# A lower bound from separate bonds, with squares for the couplings between them: 4 electrons in 5 orbitals of [H···H···SiH₃]⁺ with H1 0.78 Å from H2 and 2.75 Å from Si

The reacting complex [H···H···SiH₃]⁺, with H1 0.78 Å from H2 and 2.75 Å from Si, in a straight line. Bond lengths in Å: Si–H6 1.46. We keep 4 electrons in 5 atom-centred combinations of RHF/6-31G orbitals, and freeze the other 14. They are 1 = s(H1), 2 = s(H2), 3 = sp(Si→H6), 4 = s(H6), 5 = p(Si). Only the Coulomb integrals (pp|qq) and the larger exchange integrals (pq|pq) are kept, and the mean field of the others is included in h. Off-diagonal elements of h that are smaller than 20 millihartree are dropped.

H = Σ h_pq E_pq + ½ Σ (pq|rs) (E_pq E_rs − δ_qr E_ps), where E_pq = a†_p↑ a_q↑ + a†_p↓ a_q↓. It is defined by these rounded integrals, in units of 5 millihartree, with h_pq = h_qp and (pq|rs) = (qp|rs) = (rs|pq). Any others are zero.
h11 = −295, h22 = −260, h33 = −268, h44 = −283, h55 = −253, h12 = −66, h15 = 16, h25 = −5, h34 = −58, h35 = 10, h45 = −10
(11|11) = 161, (11|22) = 93, (11|33) = 39, (11|44) = 31, (11|55) = 46, (22|22) = 162, (22|33) = 28, (22|44) = 24, (22|55) = 32, (33|33) = 96, (33|44) = 78, (33|55) = 75, (44|44) = 163, (44|55) = 56, (55|55) = 78
(35|35) = 9

Proved bounds are rounded outwards, the gaps between them come from the printed numbers, and a number after “at most” is rounded up. Means, estimates and other approximate numbers below are rounded one at a time, so a list of them can miss its exact total in the last digit, and one that shows as zero may just be small. The bounds and gains that are used to compare choices come from unrounded coefficients, so a proof with rounded ones can differ from them. Choices that are combined are tuned again together, so their gains do not simply add.

The aim is to bound the lowest energy E of 4 electrons from below, while solving nothing larger than two orbitals. Write E12 for E_pq with p = 1 and q = 2, n1 = E11, T12 = E12 + E21, d1 = n1 (n1 − 1)/2 for double occupation, and |X|² = X†X.

An exchange integral K = (pq|pq) contributes −½ K n_p n_q − 2K S_p·S_q + K P_pq to H, where S_p is the spin in orbital p and P_pq = (E_pq² + E_qp²)/2 moves a pair. Between fragments, count its first term as part of the Coulomb repulsion.

## Choosing the fragments

Keep together pairs of orbitals that form bonds in the Hartree–Fock state, and give each fragment the number of electrons that it has there, rounded:
A: orbitals 1 and 2, joined by h12 = −66, with two electrons
B: orbitals 3 and 4, joined by h34 = −58, with two electrons
C: orbital 5, with no electrons
Solving each bond in the mean field of the rest gives occupations near m = (1.1, 0.9, 1, 1, 0). The potential that these put on each orbital from the other fragments is (70, 52, 68.1, 55.7, 205.9). Measure each fragment's excess of electrons Q, and each bond's dipole D, from them:
QA = n1 + n2 − 2, QB = n3 + n4 − 2, QC = n5
DA = (n1 − n2)/2 − 0.1, DB = (n3 − n4)/2

Then, with the mean field's double counting as the constant,
H = −123.8 + HA + HB + HC + W + 16 T15 − 5 T25 + 10 T35 − 10 T45 − 18 S3·S5 + 9 P35
HA = −225 n1 − 208 n2 + 161 d1 + 162 d2 + 93 n1 n2 − 66 T12
HB = −199.9 n3 − 227.3 n4 + 96 d3 + 163 d4 + 78 n3 n4 − 58 T34
HC = −47.1 n5 + 78 d5
W = 30.5 QA QB + 39 QA QC + 6 QA DB + 63.25 QB QC + 9 QB DA + 14 QC DA + 14.5 QC DB + 4 DA DB

## A trial state

Each bond's lowest singlet comes from a 3 × 3 matrix. With the electrons created in the order of their orbitals, up before down, the fragments' states are close to
φA = 43|20⟩ + 50|↑↓⟩ − 50|↓↑⟩ + 35|02⟩, with ⟨HA⟩ ≈ −442.79 and ⟨DA²⟩ ≈ 0.38
φB = 42|20⟩ + 50|↑↓⟩ − 50|↓↑⟩ + 38|02⟩, with ⟨HB⟩ ≈ −442.37 and ⟨DB²⟩ ≈ 0.39
φC = |0⟩, with ⟨HC⟩ ≈ 0.00
From the unrounded means, their product Φ has an energy of about −1008.97. Mixing in a little of what the couplings do to it, in amounts that are tuned numerically with the whole of H, gives
ψ = (1 − 0.12 E51 − 0.03 E52 − 0.04 E53 + 0.03 E54) Φ
and summing exactly over its determinants shows that E ≤ −1010.87.

## A first bound

Each T lies between −2 and 2, so the hops between fragments contribute at least −82. Each P_pq − 2 S_p·S_q is at least −1, as its two parts act on different occupations, so the exchange contributes at least −9. W has only cross terms, and since 2xy ≥ −x² − y², it becomes a sum of squares once enough of each Q² and D² is added. What is added is subtracted from that fragment's Hamiltonian. The amounts are tuned numerically. A Q² costs nothing so long as the fragment still prefers its own number of electrons, but a D² costs its mean value, so the tuning keeps those small.

Completing squares exactly, with the last Q eliminated, confirms that
W + 70.5 QA² + 70.4 QB² + 31.5 QC² + 2 DA² + 2.7 DB² ≥ 0.
Subtract from each fragment's Hamiltonian all the terms that were added for it to complete squares, and also μQ, with μ = −80, which changes nothing as the Q add up to zero. Its lowest levels with each number of electrons, rounded down, are then these.

| fragment | 0 | 1 | 2 | 3 | 4 |
| --- | --- | --- | --- | --- | --- |
| A | −442.02 | −434.04 | −443.55 | −359.61 | −293.02 |
| B | −441.60 | −424.28 | −443.45 | −407.67 | −405.00 |
| C | 0.00 | 1.40 | 17.80 | none | none |

Adding the lowest of each gives E ≥ −123.8 − 82 − 9 − 443.55 − 443.45 = −1101.8.

The lower bound is at most 90.93 below the upper bound. Evaluating each nonnegative part in ψ shows where that slack lies.

| part | slack |
| --- | --- |
| the bound on the hops | 78.41 |
| the bound on the exchange | 9.00 |
| the quadratic form | 3.20 |
| fragment A, above its lowest level | 0.25 |
| fragment B, above its lowest level | 0.03 |
| fragment C, above its lowest level | 0.03 |
| rounding of the total and of the rows above | 0.01 |

## What to improve

The couplings lower the energy from Φ to ψ by only about 1.90, as they act at second order, while this bound pays for them at first order. The cure is to use squares whose large part gives zero on Φ.

For the hops, it may help to use each bond's bonding and antibonding orbitals, which are nearly full and nearly empty unless the bond is stretched. Name them after the bond, with a star for antibonding. Before normalizing, simple ones are
A = (1, 1) and A* = (1, −1) on orbitals 1 and 2, with ⟨nA*⟩ ≈ 0.03 in φA
B = (1, 1) and B* = (1, −1) on orbitals 3 and 4, with ⟨nB*⟩ ≈ 0.03 in φB
Between the normalized orbitals, the hops are
(11/√2) T(A, 5) + (21/√2) T(A*, 5) + (20/√2) T(B*, 5)

With the best coefficients, better squares would gain this much (computed, not proved).

| better squares for | gain |
| --- | --- |
| the hops as they stand | 51.55 |
| the hops in terms of bonding and antibonding orbitals | 77.27 |
| the exchange | 8.65 |
| the dipoles | 1.71 |

The gain for the dipoles alone is no more than 2% of the gap between the bounds, so we don't try those squares together with the others.

Combined with the exchange, the two ways of treating the hops would gain about 58.47 and 84.68 in all, when tuned together. Treat the hops in terms of bonding and antibonding orbitals and the exchange.

Besides rounding, two things can make a proof fall short: its tuning leaves safety margins, and it doesn't split a coupling between two fragments if either unrounded part would be under a fifth of it.

## Squares for the hops that Pauli's principle blocks

A hop τ T between two nearly full orbitals p and q can hardly act. Summing over spin, |α a_p† − τ a_q†|²/α = τ T_pq + α (2 − n_p) + (τ²/α)(2 − n_q), in which both new terms nearly vanish on Φ. Between two nearly empty orbitals, use |α a_p + τ a_q|²/α in the same way. With α tuned, and rounding up,
(21/√2) T(A*, 5) + 23.9 nA* + 9.23 n5 ≥ 0
(20/√2) T(B*, 5) + 25.4 nB* + 7.88 n5 ≥ 0

## Squares for the charge transfer

Let [Q > 0] and [Q < 0] project on too many and too few electrons in the fragment of orbital p. Removing an electron from p either starts from Q > 0 or ends at Q < 0, so, summing over spin,
|α a_p [Q > 0] + τ a_q|²/α + |α′ a_p† [Q < 0] − τ a_q†|²/α′ = τ T_pq + α n_p [Q > 0] + (τ²/α) n_q + α′ (2 − n_p) [Q < 0] + (τ²/α′)(2 − n_q).
The terms with α and α′ act only on ionized fragments, whose levels have room to come down. A hop's coefficient can be split into a part τ for each of its ends, to use the room in both fragments. With tuned values, and rounding up,
(11/√2) T(A, 5) + 73 nA [QA > 0] + 0.83 n5 + 35(2 − nA) [QA < 0] + 1.73(2 − n5) ≥ 0

## Squares for the exchange

The spin S_p of one orbital in a bond turns the bond's singlet into its triplet. So does the anti-Hermitian spin current S_pq − S_qp, where S_pq = ½ a_p† σ a_q with σ the Pauli matrices. A combination Y of the two annihilates the singlet if, apart from its sign, the current's coefficient is the covalent amplitude divided by the sum of the ionic ones. Rounding that gives
Y3 = S3 − 0.63(S34 − S43)

The spin of a filled or empty orbital gives zero on Φ as it is, so there Y_p = S_p. For a spin S_r in another fragment, summing over components, |α Y_p + ½ τ S_r|²/α = τ S_p·S_r + α |Y_p|² + (τ²/4α) S_r², and α can grow until an excited level of p's fragment comes down to its ground state. With tuned values, and rounding up,
−18 S3·S5 + 10.3|Y3|² + 7.87 S5² ≥ 0

Removing a pair from orbital p, with b_p = a_p↓ a_p↑, either starts from Q > 0 in its fragment or ends at Q < −1. With brackets for the projectors on these, and e_p = 1 − n_p + d_p for an empty orbital, the squares |α b_p [Q > 0] + τ b_q|²/α + |α′ b_p† [Q < −1] + τ b_q†|²/α′ give, after rounding up,
6 P35 + 80 d3 [QB > 0] + 0.45 d5 + 55 e3 [QB < −1] + 0.66 e5 ≥ 0
3 P35 + 5.7 d5 [QC > 0] + 1.58 d3 ≥ 0

## The improved bound

Completing squares exactly, with the last Q eliminated, confirms that
W + 14.5 QA² + 41.7 QB² + 40.7 QC² + 3.1 DA² + 3.2 DB² ≥ 0.
Subtract from each fragment's Hamiltonian all the terms that were added for it to complete squares, and also μQ, with μ = −110, which changes nothing as the Q add up to zero. Its lowest levels with each number of electrons, rounded down, are then these.

| fragment | 0 | 1 | 2 | 3 | 4 |
| --- | --- | --- | --- | --- | --- |
| A | −348.04 | −443.72 | −444.87 | −443.63 | −202.84 |
| B | −441.80 | −427.35 | −444.67 | −443.29 | −362.58 |
| C | −4.12 | −3.38 | −1.03 | none | none |

Adding the lowest of each gives E ≥ −123.8 − 444.87 − 444.67 − 4.12 = −1017.46.

The lower bound is at most 6.59 below the upper bound. Evaluating each nonnegative part in ψ shows where that slack lies.

| part | slack |
| --- | --- |
| the squares for T(A, 5) | 0.99 |
| the squares for T(A*, 5) | 0.70 |
| the squares for T(B*, 5) | 0.78 |
| the squares for S3·S5 | 0.14 |
| the squares for P35 | 0.98 |
| the quadratic form | 2.74 |
| fragment A, above its lowest level | 0.16 |
| fragment B, above its lowest level | 0.07 |
| fragment C, above its lowest level | 0.02 |
| rounding of the total and of the rows above | 0.01 |

## Result

So −1017.46 ≤ E ≤ −1010.87 is proved for this Hamiltonian. The window is 6.59 wide (about 33 millihartree). Diagonalizing in floating point gives E ≈ −1011.08, which isn't part of the proof.

# The same method for 4 electrons in 5 orbitals of [H···H···SiH₃]⁺ with H1 0.82 Å from H2 and 2.16 Å from Si

The reacting complex [H···H···SiH₃]⁺, with H1 0.82 Å from H2 and 2.16 Å from Si, in a straight line. Bond lengths in Å: Si–H6 1.46. We keep 4 electrons in 5 atom-centred combinations of RHF/6-31G orbitals, and freeze the other 14. They are 1 = s(H1), 2 = s(H2), 3 = sp(Si→H6), 4 = s(H6), 5 = p(Si). Only the Coulomb integrals (pp|qq) and the larger exchange integrals (pq|pq) are kept, and the mean field of the others is included in h. Off-diagonal elements of h that are smaller than 20 millihartree are dropped.

H = Σ h_pq E_pq + ½ Σ (pq|rs) (E_pq E_rs − δ_qr E_ps), where E_pq = a†_p↑ a_q↑ + a†_p↓ a_q↓. It is defined by these rounded integrals, in units of 5 millihartree, with h_pq = h_qp and (pq|rs) = (qp|rs) = (rs|pq). Any others are zero.
h11 = −321, h22 = −272, h33 = −283, h44 = −293, h55 = −269, h12 = −64, h13 = −7, h15 = 30, h25 = −6, h34 = −58, h35 = 10, h45 = −10
(11|11) = 166, (11|22) = 93, (11|33) = 48, (11|44) = 36, (11|55) = 57, (22|22) = 161, (22|33) = 33, (22|44) = 27, (22|55) = 37, (33|33) = 96, (33|44) = 78, (33|55) = 76, (44|44) = 163, (44|55) = 57, (55|55) = 80
(35|35) = 10

The aim is to bound the lowest energy E of 4 electrons from below, while solving nothing larger than two orbitals.

## Choosing the fragments

Keep together pairs of orbitals that form bonds in the Hartree–Fock state, and give each fragment the number of electrons that it has there, rounded:
A: orbitals 1 and 2, joined by h12 = −64, with two electrons
B: orbitals 3 and 4, joined by h34 = −58, with two electrons
C: orbital 5, with no electrons
Solving each bond in the mean field of the rest gives occupations near m = (1.1, 0.9, 1, 1, 0). The potential that these put on each orbital from the other fragments is (84, 60, 82.5, 63.9, 224). Measure each fragment's excess of electrons Q, and each bond's dipole D, from them:
QA = n1 + n2 − 2, QB = n3 + n4 − 2, QC = n5
DA = (n1 − n2)/2 − 0.1, DB = (n3 − n4)/2

Then, with the mean field's double counting as the constant,
H = −146.4 + HA + HB + HC + W − 7 T13 + 30 T15 − 6 T25 + 10 T35 − 10 T45 − 20 S3·S5 + 10 P35
HA = −237 n1 − 212 n2 + 166 d1 + 161 d2 + 93 n1 n2 − 64 T12
HB = −200.5 n3 − 229.1 n4 + 96 d3 + 163 d4 + 78 n3 n4 − 58 T34
HC = −45 n5 + 80 d5
W = 36 QA QB + 47 QA QC + 9 QA DB + 64 QB QC + 12 QB DA + 20 QC DA + 14 QC DB + 6 DA DB

## A trial state

Each bond's lowest singlet comes from a 3 × 3 matrix. With the electrons created in the order of their orbitals, up before down, the fragments' states are close to
φA = 44|20⟩ + 50|↑↓⟩ − 50|↓↑⟩ + 33|02⟩, with ⟨HA⟩ ≈ −454.62 and ⟨DA²⟩ ≈ 0.37
φB = 42|20⟩ + 50|↑↓⟩ − 50|↓↑⟩ + 39|02⟩, with ⟨HB⟩ ≈ −444.73 and ⟨DB²⟩ ≈ 0.40
φC = |0⟩, with ⟨HC⟩ ≈ 0.00
From the unrounded means, their product Φ has an energy of about −1045.75. Mixing in a little of what the couplings do to it, in amounts that are tuned numerically with the whole of H, gives
ψ = (1 + 0.02 E13 + 0.04 E31 + 0.03 E32 − 0.24 E51 − 0.08 E52 − 0.02 E53 + 0.03 E54) Φ
and summing exactly over its determinants shows that E ≤ −1054.68.

## A first bound

Each T lies between −2 and 2, so the hops between fragments contribute at least −126. Each P_pq − 2 S_p·S_q is at least −1, as its two parts act on different occupations, so the exchange contributes at least −10.

Completing squares exactly, with the last Q eliminated, confirms that
W + 79.9 QA² + 72.1 QB² + 21 QC² + 4.2 DA² + 2.9 DB² ≥ 0.
Subtract from each fragment's Hamiltonian all the terms that were added for it to complete squares, and also μQ, with μ = −67, which changes nothing as the Q add up to zero. Its lowest levels with each number of electrons, rounded down, are then these.

| fragment | 0 | 1 | 2 | 3 | 4 |
| --- | --- | --- | --- | --- | --- |
| A | −453.65 | −437.63 | −456.18 | −402.71 | −384.65 |
| B | −422.40 | −414.37 | −445.89 | −425.83 | −442.60 |
| C | 0.00 | 1.00 | 40.00 | none | none |

Adding the lowest of each gives E ≥ −146.4 − 126 − 10 − 456.18 − 445.89 = −1184.47.

The lower bound is at most 129.79 below the upper bound.

| part | slack |
| --- | --- |
| the bound on the hops | 109.77 |
| the bound on the exchange | 10.00 |
| the quadratic form | 7.89 |
| fragment A, above its lowest level | 1.97 |
| fragment B, above its lowest level | 0.06 |
| fragment C, above its lowest level | 0.10 |

## What to improve

The couplings lower the energy from Φ to ψ by only about 8.93, as they act at second order, while this bound pays for them at first order.

For the hops, it may help to use each bond's bonding and antibonding orbitals, which are nearly full and nearly empty unless the bond is stretched. Before normalizing, simple ones are
A = (1, 1) and A* = (1, −1) on orbitals 1 and 2, with ⟨nA*⟩ ≈ 0.04 in φA
B = (1, 1) and B* = (1, −1) on orbitals 3 and 4, with ⟨nB*⟩ ≈ 0.02 in φB
Between the normalized orbitals, the hops are
−3.5 T(A, B) − 3.5 T(A, B*) − 3.5 T(A*, B) − 3.5 T(A*, B*) + (24/√2) T(A, 5) + (36/√2) T(A*, 5) + (20/√2) T(B*, 5)

With the best coefficients, better squares would gain this much (computed, not proved).

| better squares for | gain |
| --- | --- |
| the hops as they stand | 64.32 |
| the hops in terms of bonding and antibonding orbitals | 103.63 |
| the exchange | 9.64 |
| the dipoles | 2.57 |

The gain for the dipoles alone is no more than 2% of the gap between the bounds, so we don't try those squares together with the others.

Combined with the exchange, the two ways of treating the hops would gain about 71.14 and 110.83 in all, when tuned together. Treat the hops in terms of bonding and antibonding orbitals and the exchange.

## Squares for the hops that Pauli's principle blocks

With α tuned, and rounding up,
−3.5 T(A, B) + 2.67(2 − nA) + 4.6(2 − nB) ≥ 0
−3.5 T(A*, B*) + 3.15 nA* + 3.89 nB* ≥ 0
(36/√2) T(A*, 5) + 52.4 nA* + 12.37 n5 ≥ 0
(20/√2) T(B*, 5) + 32.3 nB* + 6.2 n5 ≥ 0

## Squares for the charge transfer

With tuned values, and rounding up,
−3.5 T(A, B*) + 35 nB* [QB > 0] + 0.35 nA + 4.5(2 − nB*) [QB < 0] + 2.73(2 − nA) ≥ 0
−3.5 T(A*, B) + 36 nA* [QA > 0] + 0.35 nB + 2.12(2 − nA*) [QA < 0] + 5.8(2 − nB) ≥ 0
(16/√2) T(A, 5) + 39 nA [QA > 0] + 3.29 n5 + 26.8(2 − nA) [QA < 0] + 4.78(2 − n5) ≥ 0
(8/√2) T(A, 5) + 11 n5 [QC > 0] + 2.91 nA ≥ 0

## Squares for the exchange

The spin S_p of one orbital in a bond turns the bond's singlet into its triplet. So does the anti-Hermitian spin current S_pq − S_qp, where S_pq = ½ a_p† σ a_q with σ the Pauli matrices. A combination Y of the two annihilates the singlet if, apart from its sign, the current's coefficient is the covalent amplitude divided by the sum of the ionic ones. Rounding that gives
Y3 = S3 − 0.62(S34 − S43)

With tuned values, and rounding up,
−20 S3·S5 + 18.5|Y3|² + 5.41 S5² ≥ 0

Removing a pair from orbital p, with b_p = a_p↓ a_p↑, either starts from Q > 0 in its fragment or ends at Q < −1. With brackets for the projectors on these, and e_p = 1 − n_p + d_p for an empty orbital, the squares |α b_p [Q > 0] + τ b_q|²/α + |α′ b_p† [Q < −1] + τ b_q†|²/α′ give
10 P35 + 35 d3 [QB > 0] + 2.86 d5 + 52 e3 [QB < −1] + 1.93 e5 ≥ 0

## The improved bound

Completing squares exactly, with the last Q eliminated, confirms that
W + 15.8 QA² + 32.2 QB² + 40.9 QC² + 10.5 DA² + 5.5 DB² ≥ 0.
Subtract from each fragment's Hamiltonian all the terms that were added for it to complete squares, and also μQ, with μ = −118, which changes nothing as the Q add up to zero. Its lowest levels with each number of electrons, rounded down, are then these.

| fragment | 0 | 1 | 2 | 3 | 4 |
| --- | --- | --- | --- | --- | --- |
| A | −367.95 | −467.45 | −467.96 | −465.68 | −293.93 |
| B | −446.60 | −448.73 | −449.21 | −447.79 | −359.08 |
| C | −11.49 | −9.60 | −6.18 | none | none |

Adding the lowest of each gives E ≥ −146.4 − 467.96 − 449.21 − 11.49 = −1075.06.

The lower bound is at most 20.38 below the upper bound.

| part | slack |
| --- | --- |
| the squares for T(A, B) | 0.45 |
| the squares for T(A, B*) | 0.67 |
| the squares for T(A*, B) | 1.13 |
| the squares for T(A*, B*) | 0.18 |
| the squares for T(A, 5) | 4.60 |
| the squares for T(A*, 5) | 1.81 |
| the squares for T(B*, 5) | 0.97 |
| the squares for S3·S5 | 0.40 |
| the squares for P35 | 1.79 |
| the quadratic form | 6.68 |
| fragment A, above its lowest level | 0.90 |
| fragment B, above its lowest level | 0.60 |
| fragment C, above its lowest level | 0.18 |
| rounding of the total and of the rows above | 0.02 |

## Result

So −1075.06 ≤ E ≤ −1054.68 is proved for this Hamiltonian. The window is 20.38 wide (about 102 millihartree). Diagonalizing in floating point gives E ≈ −1055.42, which isn't part of the proof.